A lower bound worked in full for the s-tetrazine radical anion (C₂H₂N₄⁻) with C1–H1 at 1.6 Å, (3e, 3o)

The model geometry is planar D2h, with these bond lengths in Å: C1–N1, C1–N4, C2–N2, C2–N3 1.32; N1–N2, N3–N4 1.39; C1–H1, C2–H2 1.09. Angle: N2–N1–C1 115°. From there C1–H1 is set to 1.6 Å, the pieces moving rigidly. H is the Coulomb Hamiltonian of 3 electrons in the 3 natural orbitals of a ²A₂ CASSCF/6-31G solution, with 20 inner orbitals (10 a₁, 1 a₂, 2 b₁, 7 b₂) kept full.

Orbitals (C2v labels; main atomic weights):
1 (a₁): σ(C1–H1); H1 1s 51%, C1 2p 35%
2 (a₂): π*(N–N); N1/N4 2p 49%, N2/N3 2p 48%
3 (a₁): σ*(C1–H1); H1 1s 49%, C1 2p 32%

With E_pq = Σ_σ a†_pσ a_qσ, and leaving out the constant energy of the nuclei and inner orbitals, H = Σ h_pq E_pq + ½ Σ (pq|rs)(E_pq E_rs − δ_qr E_ps). The integrals below, rounded to whole millihartrees (mEh), define this finite model, whose lower bounds say nothing about the continuum. Those not related to them by permutation symmetry are zero.
h₁₁ = −1065, h₂₂ = −494, h₃₃ = −701, h₁₃ = 30
(11|11) = 534, (22|22) = 345, (33|33) = 556, (11|22) = 215, (11|33) = 529, (22|33) = 223
(12|12) = 1, (13|13) = 167, (23|23) = 1
(11|13) = 14, (12|23) = −1, (13|22) = −48, (13|33) = 3

Enclose its lowest doublet energy E by a trial state and a certificate short enough to check.

Energy bounds are rounded outwards (lower ones down, upper ones up), and floors on eigenvalues and the certificate's constant are rounded down. Gaps come from the printed energies.

The determinant Φ with occupations |210⟩ has E₀ = 2h₁₁ + h₂₂ + (11|11) + 2(11|22) − (12|12) = −1661. These orthogonal functions have its spin:
E₃₁²Φ/2, with coupling to Φ (13|13) = 167, lies −2h₁₁ + 2h₃₃ − (11|11) + (33|33) − 2(11|22) + 2(22|33) + (12|12) − (23|23) = 766 above it
On Φ and these, H − E₀ has the lower triangle [0; 167, 766]. The coefficients 1, −0.21 give E ≤ −1661 − 36.3594/1.0441 ≤ −1695.82. Full CI, which is numerically exact, gives E ≤ −1695.834, so the correlation energy E₀ − E is 34.834 mEh.

On 3 electrons, H is a sum over pairs of K = (h + h′)/2 + v, where h and h′ act on the pair's two electrons and v is their repulsion. A doublet has on average 1.5 singlet and 1.5 triplet pairs. Each costs at least K's lowest eigenvalue for its spin (the D condition). The normalized pair 11 has 2×(−1065)/2 + 534 = −531.0, and 12 has (−1065 − 494)/2 + 215 ± 1. Here are K's blocks, as rounded lower triangles, each with a floor on its eigenvalues that was proved by exact elimination.
Singlet 11, 13, 22, 33: [−531.0; 41.0, −187.0; 1.0, −1.4, −149.0; 167.0, 25.5, 1.0, −145.0] ≥ −595.4
Singlet 12, 23: [−563.5; −34.0, −373.5] ≥ −569.5
Triplet 12, 23: [−565.5; 32.0, −375.5] ≥ −570.8
Triplet 13: −521.0
So E ≥ −1.5×595.4 − 1.5×570.8 = −1749.3, a gap of 153% of the correlation energy.

Holes give the Q condition. The full shell has the Fock elements F₁₁ = −1065 + 534 + 2×215 − 1 + 2×529 − 167 = 789, F₂₂ = −494 + 345 + 2×215 − 1 + 2×223 − 1 = 725, F₃₃ = −701 + 556 + 2×529 − 167 + 2×223 − 1 = 1191 and F₁₃ = −48, and the energy tr(h + F) = 445. Its 3 holes have −F for h and the same repulsion, and form 1.5 singlet and 1.5 triplet pairs.
Singlet 11, 13, 22, 33: [−255.0; 53.7, −294.0; 1.0, −1.4, −380.0; 167.0, 38.2, 1.0, −635.0] ≥ −698.7
Singlet 12, 23: [−541.0; −25.0, −734.0] ≥ −737.2
Triplet 12, 23: [−543.0; 23.0, −736.0] ≥ −738.8
Triplet 13: −628.0
So E ≥ 445 − 1.5×737.2 − 1.5×738.8 = −1769.0, a gap of 210%.

Subtracting squares first does better. Let γ_pq = ⟨E_pq⟩ and Γ_pq,rs = Σ_στ ⟨a†_pσ a†_qτ a_sτ a_rσ⟩ = Γ_qp,sr = Γ_rs,pq in a real state, so that ⟨H⟩ = Σ h_pq γ_pq + ½ Σ (pr|qs) Γ_pq,rs. ‖B‖² is ⟨B†B⟩ summed over any spin components, and σ_pq = a†_p σ a_q with Pauli's matrices.
s₁ = ‖σ₁₃ − 0.21σ₃₁ + 0.01σ₂₂‖² = 0.1323γ₁₁ + 0.0003γ₂₂ + 3γ₃₃ − 2.0882Γ₁₃,₁₃ − 1.0441Γ₁₃,₃₁ − 0.0003Γ₂₂,₂₂ + 1.26Γ₁₁,₃₃ − 0.0316Γ₁₂,₂₃ − 0.0158Γ₁₂,₃₂
s₂ = ‖E₁₃ − 0.86E₂₂ + 0.21E₃₁ + 0.86‖² = 0.7396 + 0.0441γ₁₁ − 0.7396γ₂₂ + γ₃₃ + 2.0812γ₁₃ + 1.0441Γ₁₃,₃₁ + 0.7396Γ₂₂,₂₂ + 0.42Γ₁₁,₃₃ − 2.0812Γ₁₂,₃₂
s₃ = ‖E₁₃ + 0.61E₂₂ + 0.21E₃₁ − 0.61‖² = 0.3721 + 0.0441γ₁₁ − 0.3721γ₂₂ + γ₃₃ − 1.4762γ₁₃ + 1.0441Γ₁₃,₃₁ + 0.3721Γ₂₂,₂₂ + 0.42Γ₁₁,₃₃ + 1.4762Γ₁₂,₃₂

In ⟨H⟩ − 108.9s₁ − 63.6s₂ − 1.4s₃, these coefficients change:
constant: −0.7396×63.6 − 0.3721×1.4 ≥ −47.56
γ₁₁: −1065 − 0.1323×108.9 − 0.0441×63.6 − 0.0441×1.4 ≈ −1082.27
γ₂₂: −494 − 0.0003×108.9 + 0.7396×63.6 + 0.3721×1.4 ≈ −446.47
γ₃₃: −701 − 3×108.9 − 63.6 − 1.4 = −1092.7
γ₁₃: 60 − 2.0812×63.6 + 1.4762×1.4 ≈ −70.3
Γ₁₃,₁₃: 529 + 2.0882×108.9 ≈ 756.4
Γ₁₃,₃₁: 167 + 1.0441×108.9 − 1.0441×63.6 − 1.0441×1.4 ≈ 212.84
Γ₂₂,₂₂: 172.5 + 0.0003×108.9 − 0.7396×63.6 − 0.3721×1.4 ≈ 124.97
Γ₁₁,₃₃: 167 − 1.26×108.9 − 0.42×63.6 − 0.42×1.4 ≈ 2.49
Γ₁₂,₂₃: −2 + 0.0316×108.9 ≈ 1.44
Γ₁₂,₃₂: −96 + 0.0158×108.9 + 2.0812×63.6 − 1.4762×1.4 ≈ 36.02
Sharing each, unrounded, among its equal moments gives new integrals, and a new K.
Singlet 11, 13, 22, 33: [−548.27; −5.05, −118.25; 1.00, −1.41, −196.53; 2.49, −20.61, 1.00, −536.70] ≥ −548.79
Singlet 12, 23: [−548.37; 1.16, −545.59] ≥ −548.80
Triplet 12, 23: [−550.37; 0.29, −547.59] ≥ −550.41
Triplet 13: at least −543.92
So E ≥ −47.56 − 1.5×548.80 − 1.5×550.41 ≥ −1696.38, a gap of 1.6%, and with the short trial state −1696.38 ≤ E ≤ −1695.82.

What each square buys, with the weights optimized afresh each time:
square | E ≥ with those up to it | E ≥ with all but it
s₁ | −1731.2 | −1740.2
s₂ | −1696.5 | −1731.2
s₃ | −1696.4 | −1696.5

A semidefinite program over all squares of aa, a†a† and a†a (DQG) certifies −1695.837 (a gap of 0.0086%, in 0.01 s). Adding T1 and T2′, the sums of two squares of cubic operators whose three-electron terms cancel, gives −1695.835 (exact but for rounding).